Borromean windows of AAABC and its parts, in Yukawa wells

Particles move in the three-dimensional continuum at zero total momentum, with H = Σkᵢpᵢ² + gΣxᵢⱼ v(rᵢⱼ), p = −i∇ and v(r) = −exp(−r)/r. Here k = ħ²/2m is 1/3 for A, 1 for B and 1/4 for C, and x is 0 for AA, 1 for AB, 0.44 for AC and 0.47 for BC. Like particles are bosons. For AAB, AAC, ABC, AAAB, AAAC, AABC and AAABC, numbered as written, bound the critical g above which H has negative spectrum. Which can be bound while none of their parts is?

Bounds are rounded outwards (lower ones down, upper ones up), which can only narrow a proved window. The table's ratios come from the printed bounds, and are also rounded outwards.

Counting nodes at zero energy shows that p² + gv first binds at g₀ ∈ [1.6798, 1.6799]. So a pair binds at g₀(kᵢ + kⱼ)/x, which is in [2.239, 2.240] for AB, [2.227, 2.228] for AC and [4.467, 4.468] for BC.
If the kinetic energy T is at least Σaᵢⱼpᵢⱼ², with each pᵢⱼ conjugate to rᵢⱼ, then H ≥ 0 for g ≤ g₀ min(a/x). The naive shares (kᵢ + kⱼ)/(number of bodies − 1) drop each pair's overall motion, and Hall and Post's (kᵢ + kⱼ)(mᵢ + mⱼ)/Σm do not. Better still, take a simplex with squared edges Dᵢⱼ, put (Dⱼₗ − Dᵢₗ)/2Dᵢⱼ of each spectator's pₗ into pᵢⱼ, match T whenever pᵢ = −pⱼ and the rest vanish, and tune D until a is nearly proportional to x. Shares and their equations are exact rationals, used unrounded, and decimals of a/x are rounded down. In the other direction, a trial state has negative energy above g = ⟨T⟩/⟨−Σxv⟩.

AAB. For AB, the naive a/x = 2/3 gives 1.119, and Hall and Post's 16/21 gives 1.279. Edges D₁₂ = 23 and D₁₃ = 21 give p₁₂ = (p₁ − p₂)/2 and p₁₃ = (p₁ − p₃)/2 − (1/21)p₂. Matching needs
a₁₂ + 0.5998 a₁₃ ≈ 0.6667
(1/4) a₁₂ + 1.2046 a₁₃ ≈ 1.333
so T ≈ 0.003225 p₁₂² + 1.106 (p₁₃² + p₂₃²). Now a/x ≥ 1.106, and nothing binds up to 1.857. A Gaussian with ⟨r²⟩ ≈ (4.44, 4.05) has ⟨T⟩ ≤ 1.232 and ⟨Σxv⟩ ≤ −0.4102, so its energy is negative from g = 3.004.

AAC. For AC, the naive a/x = 0.6628 gives 1.113, and Hall and Post's 0.9280 gives 1.558. Edges D₁₂ = 48 and D₁₃ = 31 give p₁₂ = (p₁ − p₂)/2 and p₁₃ = (p₁ − p₃)/2 − (17/62)p₂. Matching needs
a₁₂ + 1.1988 a₁₃ ≈ 0.6667
(1/4) a₁₂ + 1.0510 a₁₃ ≈ 0.5833
so T ≈ 0.001847 p₁₂² + 0.5546 (p₁₃² + p₂₃²). Now a/x ≥ 1.260, and nothing binds up to 2.116. A Gaussian with ⟨r²⟩ ≈ (6.27, 4.05) has ⟨T⟩ ≤ 0.6173 and ⟨Σxv⟩ ≤ −0.1804, so its energy is negative from g = 3.422.

ABC. For AB, AC and BC, the naive a/x = (2/3, 0.6628, 1.329) gives 1.113, and Hall and Post's (2/3, 1.160, 1.662) gives 1.119. Edges D₁₂ = 30, D₁₃ = 19 and D₂₃ = 34 give p₁₂ = (p₁ − p₂)/2 + (1/4)p₃, p₁₃ = (p₁ − p₃)/2 + (2/19)p₂ and p₂₃ = (p₂ − p₃)/2 − (11/68)p₁. Matching needs
a₁₂ + 0.1558 a₁₃ + 0.4379 a₂₃ ≈ 1.333
(1/16) a₁₂ + a₁₃ + 0.1144 a₂₃ ≈ 0.5833
(9/16) a₁₂ + 0.3663 a₁₃ + a₂₃ ≈ 1.25
so T ≈ 1.046 p₁₂² + 0.4616 p₁₃² + 0.4927 p₂₃². Now a/x ≥ (1.045, 1.049, 1.048), and nothing binds up to 1.755. A Gaussian with ⟨r²⟩ ≈ (4.39, 3.05, 5.10) has ⟨T⟩ ≤ 1.095 and ⟨Σxv⟩ ≤ −0.3842, so its energy is negative from g = 2.851.

AAAB. For AB, the naive a/x = 4/9 gives 0.746, and Hall and Post's 8/15 gives 0.895. Edges D₁₂ = 29 and D₁₄ = 25 give p₁₂ = (p₁ − p₂)/2 and p₁₄ = (p₁ − p₄)/2 − (2/25)(p₂ + p₃). Matching needs
(3/2) a₁₂ + 0.6728 a₁₄ ≈ 0.6667
(1/2) a₁₂ + 1.3528 a₁₄ ≈ 1.333
so T ≈ 0.002836 (p₁₂² + p₁₃² + p₂₃²) + 0.9846 (p₁₄² + p₂₄² + p₃₄²). Now a/x ≥ 0.9845, and nothing binds up to 1.653. A Gaussian with ⟨r²⟩ ≈ (4.70, 4.05) has ⟨T⟩ ≤ 1.647 and ⟨Σxv⟩ ≤ −0.6153, so its energy is negative from g = 2.677.

AAAC. For AC, the naive a/x = 0.4419 gives 0.742, and Hall and Post's 0.7138 gives 1.199. Edges D₁₂ = 41 and D₁₄ = 26 give p₁₂ = (p₁ − p₂)/2 and p₁₄ = (p₁ − p₄)/2 − (15/52)(p₂ + p₃). Matching needs
(3/2) a₁₂ + 1.2433 a₁₄ ≈ 0.6667
(1/2) a₁₂ + 1.0895 a₁₄ ≈ 0.5833
so T ≈ 0.001035 (p₁₂² + p₁₃² + p₂₃²) + 0.5349 (p₁₄² + p₂₄² + p₃₄²). Now a/x ≥ 1.215, and nothing binds up to 2.040. A Gaussian with ⟨r²⟩ ≈ (6.39, 4.05) has ⟨T⟩ ≤ 0.8933 and ⟨Σxv⟩ ≤ −0.2707, so its energy is negative from g = 3.300.

AABC. For AB, AC and BC, the naive a/x = (4/9, 0.4419, 0.8865) gives 0.742, and Hall and Post's (16/33, 0.8436, 1.208) gives 0.814. Edges D₁₂ = 106, D₁₃ = 114, D₁₄ = 82 and D₃₄ = 113 give p₁₂ = (p₁ − p₂)/2, p₁₃ = (p₁ − p₃)/2 + (2/57)p₂ + (31/228)p₄, p₁₄ = (p₁ − p₄)/2 − (6/41)p₂ − (1/164)p₃ and p₃₄ = (p₃ − p₄)/2 − (16/113)(p₁ + p₂). Matching needs
a₁₂ + 0.4323 a₁₃ + 0.8355 a₁₄ ≈ 0.6667
(1/4) a₁₂ + 1.2863 a₁₃ + 0.2758 a₁₄ + 0.4116 a₃₄ ≈ 1.333
(1/4) a₁₂ + 0.1427 a₁₃ + 1.1251 a₁₄ + 0.1285 a₃₄ ≈ 0.5833
0.8089 a₁₃ + 0.4879 a₁₄ + a₃₄ ≈ 1.25
so T ≈ 0.001040 p₁₂² + 0.8297 (p₁₃² + p₂₃²) + 0.3674 (p₁₄² + p₂₄²) + 0.3996 p₃₄². Now a/x ≥ (0.8296, 0.8349, 0.8502), and nothing binds up to 1.393. A Gaussian with ⟨r²⟩ ≈ (4.21, 4.44, 3.31, 4.46) has ⟨T⟩ ≤ 1.542 and ⟨Σxv⟩ ≤ −0.6806, so its energy is negative from g = 2.266.

AAABC. For AB, AC and BC, the naive a/x = (1/3, 0.3314, 0.6648) gives 0.556, and Hall and Post's (8/21, 0.6628, 0.9498) gives 0.639. Edges D₁₂ = 76, D₁₄ = 75, D₁₅ = 57 and D₄₅ = 68 give p₁₂ = (p₁ − p₂)/2, p₁₄ = (p₁ − p₄)/2 − (1/150)(p₂ + p₃) + (11/150)p₅, p₁₅ = (p₁ − p₅)/2 − (1/6)(p₂ + p₃) − (7/114)p₄ and p₄₅ = (p₄ − p₅)/2 − (9/68)(p₁ + p₂ + p₃). Matching needs
(3/2) a₁₂ + 0.5134 a₁₄ + (8/9) a₁₅ ≈ 0.6667
(1/2) a₁₂ + 1.4868 a₁₄ + 0.3373 a₁₅ + 0.3999 a₄₅ ≈ 1.333
(1/2) a₁₂ + 0.1948 a₁₄ + (11/9) a₁₅ + 0.1352 a₄₅ ≈ 0.5833
0.9861 a₁₄ + 0.5771 a₁₅ + a₄₅ ≈ 1.25
so T ≈ 0.004551 (p₁₂² + p₁₃² + p₂₃²) + 0.7296 (p₁₄² + p₂₄² + p₃₄²) + 0.3209 (p₁₅² + p₂₅² + p₃₅²) + 0.3453 p₄₅². Now a/x ≥ (0.7295, 0.7293, 0.7347), and nothing binds up to 1.225. A Gaussian with ⟨r²⟩ ≈ (4.55, 4.43, 3.44, 4.04) has ⟨T⟩ ≤ 1.940 and ⟨Σxv⟩ ≤ −0.9757, so its energy is negative from g = 1.989.

Sums of correlated Gaussians (their number and time in brackets) give upper bounds. The last column is the critical g relative to the g at which one of the cluster's pairs first binds, so it is at most 1.
cluster | critical g ≥ | ≤, small basis | ≤, large basis | ratio
AAB | 1.857 | 2.147 (8, 0.2 s) | 2.125 (32, 1.6 s) | [0.829, 0.950]
AAC | 2.116 | 2.268 (8, 0.1 s) | 2.223 (32, 1.1 s) | [0.949, 0.999]
ABC | 1.755 | 2.155 (8, 0.1 s) | 2.084 (32, 0.7 s) | [0.787, 0.936]
AAAB | 1.653 | 2.026 (6, 0.2 s) | 2.000 (28, 4.0 s) | [0.737, 0.894]
AAAC | 2.040 | 2.272 (6, 0.3 s) | 2.212 (28, 4.0 s) | [0.915, 0.994]
AABC | 1.393 | 1.820 (10, 0.3 s) | 1.787 (48, 4.2 s) | [0.625, 0.803]
AAABC | 1.225 | 1.655 (6, 0.3 s) | 1.621 (28, 6.8 s) | [0.549, 0.728]
AAB is bound with no bound part for 2.125 < g ≤ 2.239. AAC is bound with no bound part for 2.223 < g ≤ 2.227. ABC is bound with no bound part for 2.084 < g ≤ 2.227. AAAB has negative spectrum before any pair does, but AAB is only excluded up to 1.857, so which of them binds first is undecided. AAAC has negative spectrum before any pair does, but AAC is only excluded up to 2.116, so which of them binds first is undecided. AABC has negative spectrum before any pair does, but ABC is only excluded up to 1.755, so which of them binds first is undecided. AAABC has negative spectrum before any pair does, but AABC is only excluded up to 1.393, so which of them binds first is undecided.